Bosons with frustrated hopping on the zigzag chain at filling 1

Each site of the infinite zigzag chain (short bonds join i to i + 1, and long bonds i to i + 2) holds any number of bosons, n = b†b. A site has 2 short bonds and 2 long bonds.
H = Σ_short K_ij + ¼ Σ_long K_ij + Σ u_i, with K_ij = b_i†b_j + h.c. and u = (5/2)n(n − 1).
Bound e, the lowest energy per site at mean density ⟨n⟩ = 1.

Bounds and percentage ranges are rounded outwards (lower ends down, upper ends up). Gaps and other percentages come from the printed numbers.

Anderson's bound writes H as a sum of overlapping cluster Hamiltonians h, each at least its lowest level. Single bonds need no chemical potential here. Each h conserves N = Σ n, so small N can be diagonalized (levels at or near the minimum are rounded down, to certified floors). For the tail of large N, h is bounded by a sum of one-site floors, since ±K_ij ≤ n_i + n_j.
A short bond has h = K₁₂ + 0.4(u₁ + u₂). On |0, 2⟩, |1, 1⟩, |2, 0⟩ it is [2, √2, 0; √2, 0, √2; 0, √2, 2]. For N = 0…2 the lowest levels are 0, −1, −1.2361. For whole n the floor is n² − 2n ≥ n − 2 on each end, so h ≥ N − 4, which is at least −1 from N = 3 on.
A long bond has 1/4 times the h of a short bond.
So e ≥ −1.2361 − 0.3091 ≥ −1.546.

For the star of bonds around a site, let h be 0.61u − 0.67n at the centre, plus the mean of 0.34u − 0.14n + K over its 2 short neighbours, plus the mean of 0.05u + 0.07n + 0.25K over its 2 long neighbours. For N = 0…8 the lowest levels are 0, −1.156, −1.64, −1.856, −1.92, −1.9254, −1.869, −1.756, −1.587, and none is below −1.362 from there to N = 12. For whole n the floor is 1.525n² − 3.445n ≥ 0.3n − 2.22 on the centre, 0.425n² − 0.995n ≥ 0.3n − 0.89 on each of 2 tips and 0.0625n² − 0.1525n ≥ 0.3n − 0.81 on each of 2 tips, so h ≥ 0.3N − 5.62, which is at least −1.72 from N = 13 on. The stars add up to H with u replaced by u − 0.74n, so e ≥ 0.74 − 1.9254 ≥ −1.186.

Trial states bound e from above. The best Gutzwiller product of one-site states that was found has probabilities P(0), P(1), … ≈ 0.125, 0.754, 0.118, 0.003, <0.001, … with |⟨b⟩| = 0.76; its phases are optimized over a 2-site cell. From its unrounded amplitudes, on-site energy 0.6371 and hopping −0.8706 give e ≤ −0.233. Products of clusters of 2 sites, holding 1/2 of the short bonds, give −0.370. Matrix-product states of bond dimension 2, 4, 8 and 12 give −0.418, −0.578, −0.578 and −0.578.

In the table, a cluster's bonds first have equal weights within a class, each with its share of its ends. Then each u, n and bond gets its own weight. The chemical potential is optimized for every entry. Sectors up to the listed N are certified one by one. A star's rim is the bonds among its tips. An asterisk means that the tail's floor is reached, so a higher N could do better. Gaps from the reweighted bounds to −0.578 are relative to T = 0.964, the size of the hopping energy in the matrix-product state.
clusters | sites | N ≤ | states in the largest sector | e ≥ (equal) | e ≥ (reweighted) | gap | seconds
bonds | 2, 2 | 24 | 25 | −1.546 | −1.546 | 100% | 0.3
pairs of adjacent bonds of one class | 3, 3 | 6 | 28 | −1.340 | −1.323 | 77% | 0.2
triangles | 3 | 12 | 91 | −0.734 | −0.626* | 5.0% | 0.6
two triangles on one bond | 4 | 16 | 969 | −0.687 | −0.601* | 2.4% | 3
stars | 5 | 11 | 1365 | −1.198 | −1.186 | 63% | 3
stars with their rims | 5 | 14 | 3060 | −0.663 | −0.594* | 1.7% | 24
6 consecutive sites | 6 | 11 | 4368 | −0.649* | −0.606* | 2.9% | 45

For the stars with their rims, leaving the weights of n, of u or of the bonds unoptimized gives −0.615, −0.638 or −0.610. With all weights free, also making equivalent sites agree on every P(n) up to n = 4 gives −0.591. Thus −0.591 ≤ e ≤ −0.578, and the Gutzwiller bound is too high by 35% to 38% of T.

With the hopping scaled by s, using reweighted stars with their rims:
s | e ≥ | Gutzwiller e ≤ | its largest |⟨b⟩|
1/4 | −0.049 (limited by the tail) | 0.000 | 0
1/2 | −0.178 (limited by the tail) | 0.000 | 0
3/4 | −0.364 (limited by the tail) | −0.053 | 0.59
5/4 | −0.856 (limited by the tail) | −0.474 | 0.83
3/2 | −1.145 (limited by the tail) | −0.749 | 0.87
2 | −1.784 (limited by the tail) | −1.354 | 0.92
As e is concave in s, the true hopping energy at s = 1 is at least (−0.856 + 0.578)/0.25 = −1.112 and at most (−0.578 + 0.364)/0.25 = −0.856.